Is there a gap in a qubit chain with the moves 001 ↔ 010 and 011 ↔ 110?

Each site of an infinite chain has the states |0⟩, |1⟩, and H = Σhᵢ, where hᵢ acts on 3 consecutive sites as P₁ + P₂ + (1/2)P₃, with orthogonal projectors on
P₁: 3|001⟩ − 2|010⟩
P₂: |011⟩ − 2|110⟩
P₃: |100⟩
Bound Δ, the infimum of the positive spectrum over all finite defects and domain walls between zero-energy states.

All bounds are rounded outwards (lower ones down, upper ones up). The percentage width comes from the printed bounds, as does the percentage after “at least”, which is rounded down.

The moves conserve the count N(1). Up to period 3, the repeating patterns on which no term acts are 0 and 1.

Upper bounds. H maps a finite defect in such patterns only to other shapes and positions of it, and any positive level among these is at least Δ (z is the Bloch phase per step, tried at ±1). A search of hundreds of defects for low levels gave these examples:
- …000 1 000… only hops, in steps of 1. On it 26H = 39 − 12z − 12z⁻¹. At z = 1 this is 15/26.
- …111 0 111… only hops, in steps of 2. On it 5H = 5 − 2z − 2z⁻¹. At z = 1 this is 1/5.

On 4 sites, h₁+h₂ splits the strings on which it acts into connected classes:
0001 0010 0100: [[18,−12,0], [−12,26,−12], [0,−12,21]]/26, characteristic polynomial 338x³ − 845x² + 552x − 81, eigenvalues 0.207, 0.752, 1.54
0011 0101 0110 1100: [[116,−60,−52,0], [−60,40,0,0], [−52,0,130,−52], [0,0,−52,169]]/130, characteristic polynomial 650x⁴ − 2275x³ + 2471x² − 814x + 4, eigenvalues 0.00499, 0.608, 1.21, 1.68
0111 1101 (and 1 more with this spectrum): [[1,−2], [−2,4]]/5, eigenvalues 0, 1
1000: 1/2
1001 1010: [[31,−12], [−12,8]]/26, characteristic polynomial 26x² − 39x + 4, eigenvalues (39 − √1105)/52, (39 + √1105)/52

On 5 sites, h₁+h₂+h₃ has these lowest classes:
00001 00010 00100 01000: [[18,−12,0,0], [−12,26,−12,0], [0,−12,39,−12], [0,0,−12,21]]/26, characteristic polynomial 676x⁴ − 2704x³ + 3495x² − 1674x + 243, eigenvalues 0.259, 0.598, 1.19, 1.96
00011 00101 00110 01001 01010 01100 11000: [[116,−60,−52,0,0,0,0], [−60,130,0,−60,0,0,0], [−52,0,220,0,−60,−52,0], [0,−60,0,195,−60,0,0], [0,0,−60,−60,80,0,0], [0,0,−52,0,0,195,−52], [0,0,0,0,0,−52,169]]/130, eigenvalues 0.129, 0.528, 0.883, 1.10, …
00111 01011 01101 01110 11001 11010: [[116,−60,−52,0,0,0], [−60,66,0,−52,0,0], [−52,0,130,0,−52,0], [0,−52,0,130,0,−52], [0,0,−52,0,259,−60], [0,0,0,−52,−60,144]]/130, characteristic polynomial (5x − 3)(5x − 7)(650x⁴ − 2925x³ + 3961x² − 1570x + 8), eigenvalues 0.00516, 3/5, 0.695, 7/5, …
10000: 1/2
10001 10010 10100: [[31,−12,0], [−12,39,−12], [0,−12,21]]/26, eigenvalues 1/2, 27/26, 51/26
10011 10101 10110 11100: [[181,−60,−52,0], [−60,40,0,0], [−52,0,130,−52], [0,0,−52,169]]/130, characteristic polynomial 1300x⁴ − 5200x³ + 6637x² − 2829x + 236, eigenvalues 0.109, 0.642, 1.42, 1.83

A short certificate, checked exactly, is M = 0.19{h₁,h₂} + 0.43{h₂,h₃} + 0.38{h₃,h₄} + 0.33{h₁,h₃} + 0.67{h₂,h₄} + {h₁,h₄} + ΣᵢΣ_P aᵢ(P) g(P) Pᵢ ≥ 0, where h = Σg(P) P:
projector | g | a₁, a₂, a₃, a₄ | g − Σa
P₁ | 1 | 0.08, 0.28, 0.36, 0.16 | 0.12
P₂ | 1 | 0.11, 0.26, 0.17, 0.34 | 0.12
P₃ | 1/2 | 0.1, 0.3, 0.05, −0.07 | 0.12
The anticommutators have total weight 1 at each distance up to 3, as in H², and farther terms commute and have products ≥ 0. So the translates of M add up to at most H² − 0.12H, and Δ ≥ 0.12.

Lower bounds. Let εₘ be the least nonzero level of m consecutive terms with open ends. Terms more than 2 apart commute, so their products are ≥ 0, and ‖h‖ ≤ 1. Squaring the block and adding its translates, as Knabe did, then gives Δ ≥ (mεₘ − 2²)/(m − 2), which no length below makes positive. More flexibly, a semidefinite program makes Σᵢⱼhᵢhⱼ/(m − |i − j|) − γΣhᵢ/m + Y⊗1 − 1⊗Y ≥ 0 on the block, where Y acts on the excited states of m − 1 terms, within each class of strings that they connect. Over all translates Y cancels and only distant products are missing, so H² ≥ γH and Δ ≥ γ.
m | largest matrix | εₘ ≥ | in the class of | unknowns in Y | γ | seconds
3 | 7 | 0.00516 | 00111 | 22 | 0.111 | 0.05
4 | 13 | 0.00533 | 001111 | 80 | 0.199999 | 0.07
5 | 24 | 0.00521 | 0011111 | – | not run | 0.02
6 | 46 | 0.00520 | 00111111 | – | not run | 0.03
7 | 86 | 0.00516 | 001111111 | – | not run | 0.04
8 | 166 | 0.00516 | 0011111111 | – | not run | 0.1
9 | 314 | 0.00514 | 00111111111 | – | not run | 0.3

What mattered at m = 4. Each version of that inequality is limited by a worst block state (uncertified), whose products at distance 0, 1, … add up to about the best γ, in units of its energy. With Y = 0 it has 24, 65, 10, 1% of its energy on successive terms, whereas Y forces equal shares.
version | % of its energy in the leading parts of h | products by distance | γ
Y = 0 | P₃: 61, P₂: 34, P₁: 5 | 0.694, −0.873, −0.019, 0.018 | none
no products beyond distance 2 | P₂: 46, P₁: 29, P₃: 25 | 0.874, −0.228, −0.506 | 0.140
full | P₂: 100 | 1.000, ≈0, −0.800, ≈0 | 0.199999

So 0.199999 ≤ Δ ≤ 1/5, a width of under 0.001% of the upper bound. The level ε₉ ≤ 0.00515, with 15, 70, 10, 4, 1, <1, <1, ≈0, ≈0% of its energy on successive terms, lies at least 97% below Δ: the ends put it inside the bulk gap.